A sum of squares for free fermions on a graph of eight sites and ten bonds

The c are fermion operators, and n = c†c. There are N particles. Enclose the lowest eigenvalue E₀ of
  (a) H = −2n₁ − 2n₈ − (3c†₁c₂ + c†₂c₃ + c†₂c₄ + c†₂c₅ + c†₂c₆ + c†₃c₇ + c†₄c₇ + c†₅c₇ + c†₆c₇ + 3c†₇c₈ + h.c.); N = 2
  (b) H = 2n₁ + n₂ + n₇ + 2n₈ − (2c†₁c₂ + 2c†₂c₃ + 2c†₂c₄ + 2c†₂c₅ + 2c†₂c₆ + 2c†₃c₇ + 2c†₄c₇ + 2c†₅c₇ + 2c†₆c₇ + 2c†₇c₈ + h.c.); N = 3

Bounds are rounded outwards (lower ones down, upper ones up). Unless stated otherwise, percentages come from the rounded numbers as printed.

(a) The aim is to write the energy as a constant plus squares A†A, whose means cannot be negative. H is unchanged by complex conjugation and the site permutations (3 4 5 6), (3 4) and (1 8)(2 7). Average the ground state over the group that these generate, and write ≃ between operators that then have equal means. Then H ≃ −4n₁ − 12c†₁c₂ − 16c†₂c₃. Take
  A₁ = 3c₃ + c₄ − 4c₇ + 2c₈
    A₁†A₁ = 9n₃ + n₄ + 16n₇ + 4n₈ + (3c†₃c₄ − 12c†₃c₇ + 6c†₃c₈ − 4c†₄c₇ + 2c†₄c₈ − 8c†₇c₈ + h.c.) ≃ 4n₁ + 16n₂ + 10n₃ − 16c†₁c₂ + 16c†₁c₃ − 32c†₂c₃ + 6c†₃c₄
  A₂ = c†₃ + c†₄ + c†₅ + c†₆ + 4c†₇ + 4c†₈
    A₂†A₂ = 36 − n₃ − n₄ − n₅ − n₆ − 16n₇ − 16n₈ − (c†₃c₄ + c†₃c₅ + c†₃c₆ + 4c†₃c₇ + 4c†₃c₈ + c†₄c₅ + c†₄c₆ + 4c†₄c₇ + 4c†₄c₈ + c†₅c₆ + 4c†₅c₇ + 4c†₅c₈ + 4c†₆c₇ + 4c†₆c₈ + 16c†₇c₈ + h.c.) ≃ 36 − 16n₁ − 16n₂ − 4n₃ − 32c†₁c₂ − 32c†₁c₃ − 32c†₂c₃ − 12c†₃c₄
  (Σn − 2) ≃ −2 + 2n₁ + 2n₂ + 4n₃, whose mean is 0
Let W = 2A₁†A₁ + A₂†A₂ − 8(Σn − 2), and compare it with the energy term by term:
operator | coefficient in W | in 6H
c†₁c₂ | 2·(−16) − 32 = −64 | −72
c†₂c₃ | 2·(−32) − 32 = −96 | −96
n₁ | 2·4 − 16 − 8·2 = −24 | −24
n₃ | 2·10 − 4 − 8·4 = −16 | 0
c†₃c₄ | 2·6 − 12 = 0 | 0
c†₁c₃ | 2·16 − 32 = 0 | 0
n₂ | 2·16 − 16 − 8·2 = 0 | 0
1 | 36 − 8·(−2) = 52 | 0
So 6H ≃ W − 52 + 16n₃ − 8c†₁c₂. As ⟨W⟩ ≥ 0 and products of n's have means in [0, 1] and the other terms in [−½, ½], E₀ ≥ (−52 − 4)/6 = −28/3 ≥ −9.3334.

For an upper bound, fill the orthogonal orbitals (−2, −1, 0, 0, 0, 0, 1, 2) and (3, 3, 1, 1, 1, 1, 3, 3). Then γᵢⱼ = ⟨c†ᵢcⱼ⟩ is the sum of vᵢvⱼ/|v|² over the orbitals v, so γ₁₁ = γ₈₈ = 5/8, γ₂₂ = γ₇₇ = 13/40, γ₃₃ = γ₄₄ = γ₅₅ = γ₆₆ = 1/40, γ₁₂ = γ₇₈ = 17/40, γ₂₃ = γ₂₄ = γ₂₅ = γ₂₆ = γ₃₇ = γ₄₇ = γ₅₇ = γ₆₇ = 3/40. This gives −12·(17/40) − 16·(3/40) = −63/10 from the hopping and −4·(5/8) = −5/2 from the site terms. So ⟨H⟩ = −44/5 = −8.8.

Hence −9.3334 ≤ E₀ ≤ −8.8, a gap of 8.5% of the energy that the trial state gains by hopping (6.3). Numerically (uncertified) E₀ ≈ −8.9949, so the lower bound has 63% of the slack. Of the unrounded lower bound's slack in the ground state, in shares rounded to add up, the squares in turn hold 26%, 28%, and the leftover terms 46%.

(b) Average as before. Then H ≃ 4n₁ + 2n₂ − 8c†₁c₂ − 32c†₂c₃. Take
  A₁ = 2c₂ − 5c₇ + 9c₈
    A₁†A₁ = 4n₂ + 25n₇ + 81n₈ − (10c†₂c₇ − 18c†₂c₈ + 45c†₇c₈ + h.c.) ≃ 81n₁ + 29n₂ − 90c†₁c₂ + 36c†₁c₇ − 20c†₂c₇
  A₂ = 7c₂ − 5c₃ − 5c₄ − 5c₅ − 5c₆ + 10c₇ − 3c₈
    A₂†A₂ = 49n₂ + 25n₃ + 25n₄ + 25n₅ + 25n₆ + 100n₇ + 9n₈ − (35c†₂c₃ + 35c†₂c₄ + 35c†₂c₅ + 35c†₂c₆ − 70c†₂c₇ + 21c†₂c₈ − 25c†₃c₄ − 25c†₃c₅ − 25c†₃c₆ + 50c†₃c₇ − 15c†₃c₈ − 25c†₄c₅ − 25c†₄c₆ + 50c†₄c₇ − 15c†₄c₈ − 25c†₅c₆ + 50c†₅c₇ − 15c†₅c₈ + 50c†₆c₇ − 15c†₆c₈ + 30c†₇c₈ + h.c.) ≃ 9n₁ + 149n₂ + 100n₃ − 60c†₁c₂ + 120c†₁c₃ − 42c†₁c₇ − 680c†₂c₃ + 140c†₂c₇ + 300c†₃c₄
  A₃ = 3c†₁ + 10c†₂ + 5c†₃ + 5c†₄ + 5c†₅ + 5c†₆ + 5c†₇
    A₃†A₃ = 234 − 9n₁ − 100n₂ − 25n₃ − 25n₄ − 25n₅ − 25n₆ − 25n₇ − (30c†₁c₂ + 15c†₁c₃ + 15c†₁c₄ + 15c†₁c₅ + 15c†₁c₆ + 15c†₁c₇ + 50c†₂c₃ + 50c†₂c₄ + 50c†₂c₅ + 50c†₂c₆ + 50c†₂c₇ + 25c†₃c₄ + 25c†₃c₅ + 25c†₃c₆ + 25c†₃c₇ + 25c†₄c₅ + 25c†₄c₆ + 25c†₄c₇ + 25c†₅c₆ + 25c†₅c₇ + 25c†₆c₇ + h.c.) ≃ 234 − 9n₁ − 125n₂ − 100n₃ − 60c†₁c₂ − 120c†₁c₃ − 30c†₁c₇ − 600c†₂c₃ − 100c†₂c₇ − 300c†₃c₄
  (Σn − 3) ≃ −3 + 2n₁ + 2n₂ + 4n₃, whose mean is 0
Let W = 2A₁†A₁ + A₂†A₂ + A₃†A₃ − (Σn − 3):
operator | in W | in 40H
c†₁c₂ | 2·(−90) − 60 − 60 = −300 | −320
c†₂c₃ | −680 − 600 = −1280 | −1280
n₁ | 2·81 + 9 − 9 − 2 = 160 | 160
n₂ | 2·29 + 149 − 125 − 2 = 80 | 80
c†₂c₇ | 2·(−20) + 140 − 100 = 0 | 0
c†₁c₇ | 2·36 − 42 − 30 = 0 | 0
n₃ | 100 − 100 − 4 = −4 | 0
c†₃c₄ | 300 − 300 = 0 | 0
c†₁c₃ | 120 − 120 = 0 | 0
1 | 234 + 3 = 237 | 0
So 40H ≃ W − 237 + 4n₃ − 20c†₁c₂. Thus E₀ ≥ (−237 − 10)/40 = −6.175.

For an upper bound, fill the orthogonal orbitals (2, 4, 3, 1, 0, 2, 0, −1), (−1, 0, 0, 2, 3, 1, 4, 2) and (1, 1, −2, 1, 2, −1, −1, −1). Then γ₁₁ = γ₄₄ = γ₆₆ = γ₈₈ = 3/14, γ₂₂ = γ₇₇ = 37/70, γ₃₃ = γ₅₅ = 19/35, γ₁₂ = γ₇₈ = 3/10, γ₂₃ = γ₅₇ = 1/5, γ₂₄ = γ₆₇ = 13/70, γ₂₅ = γ₃₇ = 1/7, γ₂₆ = γ₄₇ = 11/70. This gives −8·(3/10) − 8·(1/5) − 8·(13/70) − 8·(1/7) − 8·(11/70) = −276/35 from the hopping and 4·(3/14) + 2·(37/70) = 67/35 from the site terms. So ⟨H⟩ = −209/35 ≤ −5.9714.

Hence −6.175 ≤ E₀ ≤ −5.9714, a gap of 2.6% of the energy that the trial state gains by hopping (7.886). Numerically E₀ ≈ −5.9923, so the lower bound has 90% of the slack. The squares hold 2%, 9%, 15%, and the leftover terms 74%.